Width of the second band of the optical superlattice 1.5 cos 2x + 3 cos 6x + 2.5 cos 10x

An atom on the infinite line has H = −d²/dx² + V with V = 1.5 cos 2x + 3 cos 6x + 2.5 cos 10x, of period π, in recoil units. Bound the width of band 2, counting the lowest as 1.

Bounds are rounded outwards (lower ones down, upper ones up). Percentages, and bounds on the width for this V, come from the printed numbers.

V is even, so by Floquet theory gap n lies between the levels aₙ and bₙ that grow out of cos nx and sin nx. Band 2 runs from max(a₁, b₁) to min(a₂, b₂), and bounding all four as below shows that these are a₁ and a₂. Adding the amplitudes gives V ≥ v = −7.

a₁ is the lowest level among cos x, cos 3x, cos 5x, …, where
V cos x = 0.75 cos x + 0.75 cos 3x + 1.5 cos 5x + 1.5 cos 7x + 1.25 cos 9x + 1.25 cos 11x
V cos 3x = 0.75 cos x + 1.5 cos 3x + 0.75 cos 5x + 1.25 cos 7x + 1.5 cos 9x + 1.25 cos 13x
V cos 5x = 1.5 cos x + 0.75 cos 3x + 1.25 cos 5x + 0.75 cos 7x + 1.5 cos 11x + 1.25 cos 15x
Twice the mean of f(H − E)g, for f and g up to cos 5x, is the matrix

  [1.75 − E, 0.75, 1.5]
  [0.75, 10.5 − E, 0.75]
  [1.5, 0.75, 26.25 − E]

At E = 1.61 its pivots in Gaussian elimination (exact in sign) are 0.140, 4.87 and −2.33. As one is negative, min–max gives a₁ < 1.61. On the omitted waves H − E ≥ q² + v − E, where q ≥ 7 is the wave number. So the Schur complement is at least the matrix minus Σ uuᵀ/(q² + v − E), with u each wave's column of couplings. For the lower bound take E = 1.52:

omitted | u | denominator
cos 7x | (1.5, 1.25, 0.75) | 49 − 7 − 1.52 = 40.48
cos 9x | (1.25, 1.5, 0) | 81 − 7 − 1.52 = 72.48
cos 11x | (1.25, 0, 1.5) | 121 − 7 − 1.52 = 112.48
cos 13x | (0, 1.25, 0) | 169 − 7 − 1.52 = 160.48
cos 15x | (0, 0, 1.25) | 225 − 7 − 1.52 = 216.48

The entries that change are
(1, 1): 0.23 − 2.25/40.48 − 1.5625/72.48 − 1.5625/112.48 ≈ 0.13897
(1, 2): 0.75 − 1.875/40.48 − 1.875/72.48 ≈ 0.67781
(1, 3): 1.5 − 1.125/40.48 − 1.875/112.48 ≈ 1.45554
(2, 2): 8.98 − 1.5625/40.48 − 2.25/72.48 − 1.5625/160.48 ≈ 8.90062
(2, 3): 0.75 − 0.9375/40.48 ≈ 0.72684
(3, 3): 24.73 − 0.5625/40.48 − 2.25/112.48 − 1.5625/216.48 ≈ 24.68888

The pivots become 0.139, 5.59 and 2.19. As none is negative, a₁ ≥ 1.52.

a₂ is the second level among 1, cos 2x, cos 4x, …, where
V × 1 = 1.5 cos 2x + 3 cos 6x + 2.5 cos 10x
V cos 2x = 0.75 + 2.25 cos 4x + 2.75 cos 8x + 1.25 cos 12x
V cos 4x = 2.25 cos 2x + 2 cos 6x + 1.5 cos 10x + 1.25 cos 14x
Up to cos 4x the matrix is

  [−2E, 1.5, 0]
  [1.5, 4 − E, 2.25]
  [0, 2.25, 16 − E]

At E = 3.88 its pivots are −7.76, 0.410 and −0.229. As two are negative, a₂ < 3.88. For the lower bound take E = 3.73:

omitted | u | denominator
cos 6x | (3, 0, 2) | 36 − 7 − 3.73 = 25.27
cos 8x | (0, 2.75, 0) | 64 − 7 − 3.73 = 53.27
cos 10x | (2.5, 0, 1.5) | 100 − 7 − 3.73 = 89.27
cos 12x | (0, 1.25, 0) | 144 − 7 − 3.73 = 133.27
cos 14x | (0, 0, 1.25) | 196 − 7 − 3.73 = 185.27

The entries that change are
(1, 1): −7.46 − 9/25.27 − 6.25/89.27 ≈ −7.88617
(1, 3): 0 − 6/25.27 − 3.75/89.27 ≈ −0.27944
(2, 2): 0.27 − 7.5625/53.27 − 1.5625/133.27 ≈ 0.11631
(3, 3): 12.27 − 4/25.27 − 2.25/89.27 − 1.5625/185.27 ≈ 12.07807

The pivots become −7.89, 0.402 and 0.0713. As only one is negative, a₂ ≥ 3.73.

So 2.12 ≤ a₂ − a₁ ≤ 2.36. With other numbers of waves in each sector:

waves | a₁ | a₂ | uncertainty/width | time
2 | [1.48, 1.69] | [3.28, 4.27] | 54% | 2 ms
3 | [1.527, 1.603] | [3.73, 3.88] | 10% | 2 ms
4 | [1.535, 1.565] | [3.73, 3.88] | 8.1% | 2 ms
5 | [1.536, 1.549] | [3.747, 3.760] | 1.2% | 2 ms
6 | [1.53740, 1.53758] | [3.747, 3.759] | 0.55% | 2 ms
7 | [1.537406, 1.537455] | [3.74837, 3.74884] | 0.023% | 2 ms
8 | [1.5374075, 1.5374175] | [3.748395, 3.748410] | 0.0011% | 2 ms
9 | [1.5374077, 1.5374089] | [3.748395, 3.748410] | 0.00073% | 2 ms

The width therefore lies in [2.2109861, 2.2110023], about 74% of the free value 4 − 1. Against a₂ ≈ 3.7484, the upper bound from three waves, 3.8731, is 0.1247 too high and the lower one, 3.7321, is 0.0163 too low. Using the smallest denominator throughout would leave it 0.2032 too low. Aronszajn's projection of V − v on the same waves leaves it 0.0132 too low.

A band's Wannier function is centred on x = 0 if its two edges have the same parity, and on π/2 otherwise (Kohn, Zak). Certified with up to 24 waves, and rounded outwards:

band | bottom | top | centre
1 | a₀ ≥ −0.45 | b₁ ≤ −0.02 | π/2
2 | a₁ ≥ 1.53 | a₂ ≤ 3.75 | 0
3 | b₂ ≥ 3.94 | b₃ ≤ 7.50 | 0
4 | a₃ ≥ 10.42 | b₄ ≤ 16.00 | π/2

Changing one amplitude:

amplitude of cos 10x | width of band 2
−2.5 | [2.31, 2.32]
0 | [2.27, 2.28]
1.25 | [2.24, 2.25]
2.5 | [2.21, 2.22]
5 | [2.13, 2.14]
7.5 | [2.05, 2.06]